Delsarte–Yudin bounds for 107 particles on the sphere S² with the Yukawa repulsion exp(−10r)/r

N = 107 classical particles lie on the unit sphere in ℝ³, and r is the chord between two. The energy E sums exp(−10r)/r over all 5671 pairs, and E₀ is its minimum.

Bounds are rounded outwards (lower ones down, upper ones up). Gaps come from the printed bounds.

Write exp(−10r)/r as f(t), with t = x·y = 1 − r²/2. The zonal polynomials of S² are P₁ = t, P₂ = (3t² − 1)/2, P₃ = (5t³ − 3t)/2, P₄ = (35t⁴ − 30t² + 3)/8, P₅ = (63t⁵ − 70t³ + 15t)/8, P₆ = (231t⁶ − 315t⁴ + 105t² − 5)/16, … By the addition theorem, each structure factor S_k = 1 + (2/107) Σ_pairs P_k(t) is a sum of squares. For h = Σ c_k P_k,
E = 5724.5 c₀ − 53.5 h(1) + Σ_pairs (f − h) + 53.5 Σ_(k≥1) c_k S_k,
so E₀ ≥ 5724.5 c₀ − 53.5 h(1) if h ≤ f and c₁, c₂, … ≥ 0.

Where should h touch f? The uniform moments are ⟨t^j⟩ = 0, 1/3, 0, 1/5, 0, 1/7, 0, 1/9, 0, … If S₁ to S_m vanished, a particle's 106 partners would have Σ t^j = 107⟨t^j⟩ − 1 = −1, 104/3, −1, 102/5, −1, 100/7, −1, 98/9, −1, … up to j = m. Rule m, the Gauss or Radau quadrature for these sums, puts w partners at each root t of a polynomial. As f's derivatives are nonnegative, its Hermite interpolant there is an h ≤ f. Each has c_k ≥ 0, and proves E₀ ≥ 53.5 Σ w f. The last column is the rule's own 1 + Σ w P_(m+1)(t), which no real configuration can make negative. The table skips some m, and its entries are calculated from the unrounded t and w.
m | polynomial | t (w) | f(t) | lower bound | S_(m+1)
1 | 106t + 1 | −0.009 (106) | 4.750×10⁻⁷ | 0.002 | −52
2 | (t + 1)(315t − 101) | −1 (26.49), 0.321 (79.51) | 1.031×10⁻⁹, 7.432×10⁻⁶ | 0.03 | −57
3 | 309t² + 6t − 101 | −0.582 (52.97), 0.562 (53.03) | 1.062×10⁻⁸, 9.214×10⁻⁵ | 0.2 | −40
4 | (t + 1)(505t² − 190t − 101) | −1 (11.77), −0.297 (54.29), 0.673 (39.95) | 1.031×10⁻⁹, 6.283×10⁻⁸, 0.0003818 | 0.8 | −42
5 | 490t³ + 15t² − 288t − 3 | −0.777 (29.41), −0.010 (47.07), 0.757 (29.52) | 3.447×10⁻⁹, 4.715×10⁻⁷, 0.001341 | 2.1 | −33
7 | 3185t⁴ + 140t³ − 2670t² − 60t + 261 | −0.863 (18.4), −0.347 (34.49), 0.325 (34.51), 0.841 (18.6) | 2.147×10⁻⁹, 4.520×10⁻⁸, 7.731×10⁻⁶, 0.006359 | 6.3 | −28
12 | degree 7 | −1 (2.15), −0.856 (12.58), −0.546 (20.04), −0.132 (23.53), 0.304 (22.37), 0.677 (16.86), 0.916 (8.47) | 1.031×10⁻⁹, 2.223×10⁻⁹, 1.311×10⁻⁸, 1.938×10⁻⁷, 6.377×10⁻⁶, 0.0004010, 0.04048 | 18.72 | −21
17 | degree 9 | −0.970 (4.1), −0.845 (9.12), …, 0.546 (14), 0.777 (10.46), 0.932 (6.06) | 1.207×10⁻⁹, 2.362×10⁻⁹, …, 7.655×10⁻⁵, 0.001868, 0.06775 | 23.083 | −5.8
18 | degree 10 | −1 (0.94), −0.936 (5.66), …, 0.555 (13.51), 0.779 (10.25), 0.932 (6.02) | 1.031×10⁻⁹, 1.443×10⁻⁹, …, 8.494×10⁻⁵, 0.001948, 0.06833 | 23.141 | 3.9
At m = 19, the rule has a root outside (−1, 1). Rule 18 has S₂₀ = 22, S₂₁ = −4.8, S₂₂ = −6.6, S₂₃ = 1.0, S₂₄ = −0.82.

For an explicit h of degree 5, round the nodes to −0.8, −0.8, 0, 0, 0.8, 0.8 (doubled where h is tangent). Calculated unrounded and shown to 5 decimals (or to one digit where that would give 0), f's divided differences are
order 0: 3×10⁻⁹, 3×10⁻⁹, 5×10⁻⁷, 5×10⁻⁷, 0.00283, 0.00283
order 1: 2×10⁻⁸, 6×10⁻⁷, 4×10⁻⁶, 0.00354, 0.05188
order 2: 8×10⁻⁷, 4×10⁻⁶, 0.00442, 0.06042
order 3: 4×10⁻⁶, 0.00276, 0.07
order 4: 0.00172, 0.04202
order 5: 0.02519
h = 3×10⁻⁹ + (2×10⁻⁸)(t + 0.8) + (8×10⁻⁷)(t + 0.8)² + (4×10⁻⁶)(t + 0.8)²t + 0.00172(t + 0.8)²t² + 0.02519(t + 0.8)²t²(t − 0.8)
= 5×10⁻⁷ + (4×10⁻⁶)t − 0.01179t² − 0.01336t³ + 0.02187t⁴ + 0.02519t⁵
= 0.00045 + 0.00278 P₁ + 0.00464 P₂ + 0.00585 P₃ + 0.005 P₄ + 0.0032 P₅.
Here f − h = (t + 0.8)²t²(t − 0.8)² f⁽⁶⁾(ξ)/720 ≥ 0, h(1) = 0.02192 and E₀ ≥ 1.

Rule 18 violates S₂₁ ≥ 0. Linear programs go further, with h ≤ f proved in interval arithmetic.
degree | k > 18 held at S_k ≈ 0 | nearest shells t (w) with w ≥ 0.01, uncertified | lower bound | next S_k ≤ −0.002 (k ≤ 46) | seconds
21 | 21 | 0.556 (13.48), 0.779 (10.24), 0.932 (6.02) | 23.143 | S₂₂ = −11 | 0.2
22 | 21, 22 | 0.558 (13.32), 0.78 (10.19), 0.932 (6.01) | 23.152 | S₂₃ = −11 | 0.2
23 | 21, 22, 23 | 0.561 (13.02), 0.78 (10.12), 0.932 (6) | 23.163 | S₂₄ = −13 | 0.1
24 | 21, 22, 23, 24 | 0.569 (12.25), 0.781 (10.01), 0.932 (5.99) | 23.177 | S₂₅ = −12 | 0.2
46 | 21, 22, 23, 24, 25, 26, 27, 28, 29, 30, 31, 33, 35, 36, 37, 41, 42, 43, 44, 45, 46 | 0.743 (5.66), 0.805 (5.37), 0.933 (5.86) | 23.285 | – | 0.3

The best of 1000 numerical descents has, numerically, the point group C2, 54 kinds of site and the Delaunay coordinations 5 (×12), 6 (×95), with t from −0.995 to 0.943. Its verified energy gives 23.285 ≤ E₀ ≤ 23.665. Relative to the upper bound, the gap is 100% at degree 1, 100% at 2, 99% at 3, 97% at 4, 91% at 5, 73% at 7, 21% at 12, 2.5% at 17, 2.2% at 18, 2.2% at 21, 2.2% at 22, 2.1% at 23, 2.1% at 24 and 1.6% at 46.

Of the remaining gap of 0.380, Σ (f − h) supplies 57.1% (all shares are uncertified, and from unrounded values). Here the trial's pairs are assigned to the relaxed optimum's nearest shell in t, for the first 7 of 20:
r | partners, relaxed | partners, trial | share of gap
0.366 | 5.86 | 5.89 | 49.6%
0.625 | 5.37 | 5.42 | 2.8%
0.717 | 5.66 | 5.79 | 0.6%
0.933 | 9.70 | 9.5 | 0.3%
1.040 | 5.14 | 4.8 | under 0.1%
1.134 | 0.60 | 2.56 | under 0.1%
1.213 | 11.3 | 8.36 | under 0.1%
The S_k supply 42.9%, with 23.5% from those that the next table leaves out. Forbidding P_k at degree 46 adds the last column to the relative gap. A 0 means zero within the solvers' tolerance.
k | c_k | relaxed S_k | trial S_k | share of gap | loss
1 | 0.0281 | 0 | 5.1×10⁻¹¹ | under 0.1% | 98%
2 | 0.0436 | 0 | 0.00091 | 0.6% | 98%
15 | 0.00494 | 0 | 0.072 | 5.0% | 6.3%
16 | 0.00223 | 0 | 0.016 | 0.5% | 3.1%
17 | 0.000887 | 0 | 0.093 | 1.2% | 1.1%
18 | 0 | 0.44 | 3.4 | 0% | 0
19 | 0 | 12 | 8.5 | 0% | 0
20 | 0 | 3.7 | 2.1 | 0% | 0
21 | 0.000447 | 0 | 0.98 | 6.2% | 0.28%
22 | 0.000596 | 0 | 0.70 | 5.9% | 0.33%

No slack term can exceed the gap, so a ground state has every r ≥ 0.19 (by interval bounds on the last f − h; the trial's least is 0.337) and S₁ ≤ 0.380/(53.5c₁) ≤ 0.26, or |Σx| ≤ 5.3.